The monomer–dimer gas on the hyperhoneycomb lattice with two types of bond

The infinite hyperhoneycomb lattice has sites A, B, C and D in each cell (r₁,r₂,r₃). With a bare letter meaning cell 0, the bonds of type 1 are the translates of A–B, A–B(0,−1,0), A–D(0,0,−1), C–D and C–D(−1,0,0); those of type 2 are the translates of B–C. Dimers cover bonds, no two sharing a site, with activity 2z on type 1 and z on type 2, where z = 1/4. Bound the pressure p = lim (ln Z)/N per site.

Bounds are rounded outwards (lower ones down, upper ones up), and the gaps between them come from the printed numbers.

By Heilmann–Lieb the matching polynomial's roots are real, with squares x ≤ 4×4 = 16, as a path continues along bonds of total weight at most 4. So p is the mean of g(x) = ½ ln(1 + (1/4)x), whose derivatives alternate in sign. By Godsil, ⟨xᵏ⟩ counts closed walks of length 2k on the tree of self-avoiding paths, each outward step weighted by its activity over z.

From A or D, the paths of 1, 2, … steps weigh 6, 20, 72, 272, 960, and the closed walks of 2, 4, … steps 6, 6² + 2×2×3 + 2×4 = 56, 6³ + 2×6×20 + 2×2×3² + 2×4² + 72 = 596, then 6788 and 80668.
From B or C, the paths of 1, 2, … steps weigh 5, 20, 72, 248, 928, and the closed walks of 2, 4, … steps 5, 5² + 2×2×4 + 4 = 45, 5³ + 2×5×20 + 2×2×4² + 4² + 72 = 477, then 5453 and 65133.
With four rings of 10 bonds per cell, of total weight 1024, the mean first departs from that on the tree of all non-reversing paths at k = 10: 48021215201/2 − 20×1024/4 = 48021204961/2.

For k = 0, 1, …, the moments mₖ = ⟨xᵏ⟩ begin 1, 11/2, 101/2, 1073/2, 12241/2, 145801/2, 1788257/2, 22407081/2. The means of (16 − x)xᵏ begin 21/2, 75/2, 543/2, 4927/2, 50055/2, 544559/2.

A Gauss, Radau or Lobatto rule replaces the spectrum by a few weighted nodes with the same moments up to order K, fixing none, one or both ends of x's range as nodes. The others are the roots of a polynomial that is orthogonal under the weight which vanishes at those ends. The rule integrates a Hermite interpolant of g, whose remainder has one sign, so rules with a node at 0 give lower bounds and the others upper bounds.
K = 1: Lobatto gives (21/32) g(0) + (11/32) g(16), so p ≥ 0.276.
   Gauss gives g(11/2), so p ≤ 0.433.
K = 2: Radau gives (81/202) g(0) + (121/202) g(101/11), so p ≥ 0.357.
   Radau gives (49/58) g(25/7) + (9/58) g(16) ≈ 0.270 + 0.125, so p ≤ 0.395.
K = 3: Lobatto gives (963/2896) g(0) + 0.5913 g(181/25) + (89/1168) g(16) ≈ 0 + 0.305 + 0.061, so p ≥ 0.366.
   Gauss, from the roots of 9x² − 115x + 178, gives 0.5969 g(1.802) + 0.4031 g(10.98) ≈ 0.1110 + 0.2661, so p ≤ 0.378.
K = 4: Radau, from the roots of 801x² − 13139x + 42506, gives 0.2515 g(0) + 0.4590 g(4.433) + 0.2895 g(11.97) ≈ 0 + 0.17117 + 0.20039, so p ≥ 0.3715.
   Radau, from the roots of 963x² − 10457x + 12446, gives 0.5224 g(1.361) + 0.4387 g(9.498) + 0.03888 g(16) ≈ 0.0765 + 0.2668 + 0.0313, so p ≤ 0.3746.
K = 5: Lobatto, from the roots of 18669x² − 269691x + 726134, gives 0.2220 g(0) + 0.41978 g(3.5793) + 0.3376976 g(10.86659) + 0.02049 g(16) ≈ 0 + 0.134146 + 0.221668 + 0.016489, so p ≥ 0.37230.
   Gauss, from the roots of 2673x³ − 53712x² + 267913x − 195130, gives 0.4187399 g(0.875215) + 0.3662596 g(6.62046) + 0.2150005 g(12.5986) ≈ 0.04143 + 0.17882 + 0.15298, so p ≤ 0.37323.
K = 6: Radau, from the roots of 97565x³ − 2314404x² + 15584081x − 25902714, gives 0.1824 g(0) + 0.350258 g(2.48009) + 0.302993 g(8.22248) + 0.164372 g(13.0191) ≈ 0 + 0.084489 + 0.169219 + 0.119009, so p ≥ 0.37271.
   Radau, from the roots of 644907x³ − 11682492x² + 50777943x − 30581398, gives 0.37922 g(0.71534) + 0.34597 g(5.6344) + 0.26389 g(11.765) + 0.01092 g(16) ≈ 0.03120 + 0.15206 + 0.18096 + 0.00879, so p ≤ 0.37301.

Gaps are relative to the last row's midpoint, p ≈ 0.373, and some odd K are skipped.
K | p ≥ | p ≤ | gap/p
6 | 0.37271 | 0.37301 | 0.080%
7 | 0.372785 | 0.372879 | 0.025%
8 | 0.372826 | 0.372857 | 0.0083%
10 | 0.3728375 | 0.3728409 | 0.00091%
12 | 0.37283881 | 0.37283920 | 0.00010%
13 | 0.37283890 | 0.37283904 | 3.8×10⁻⁵%
These rules and 15 exact moments took 0.3 s. The Mayer series begins 11/16 − 101/128 + 1073/768 − 12241/4096 ≈ −1.693, with growing terms. At K = 8, knowing only x ≤ 32 gives p ≤ 0.372868, and having no ceiling p ≤ 0.372879, which multiply the gap by 1.4 and 1.7.

The covered share of the sites is ρ = ⟨zx/(1 + zx)⟩. Its derivatives in x alternate too, and the rules without the top node are Padé approximants. These are the first few.
ρ ≤ 11z/(2 + 11z) ≤ 0.5790
ρ ≥ 121z/(22 + 202z) ≥ 0.4172
ρ ≤ (99z + 356z²)/(18 + 230z + 356z²) ≤ 0.4809
ρ ≥ (8811z + 63628z²)/(1602 + 26278z + 85012z²) ≥ 0.4582
ρ ≤ (29403z + 320859z² + 390260z³)/(5346 + 107424z + 535826z² + 390260z³) ≤ 0.4667
K = 13 gives 0.4644412 ≤ ρ ≤ 0.4644430. The Bethe approximation, which ignores rings, gives p ≈ 0.37283895, and that is not excluded by the bounds.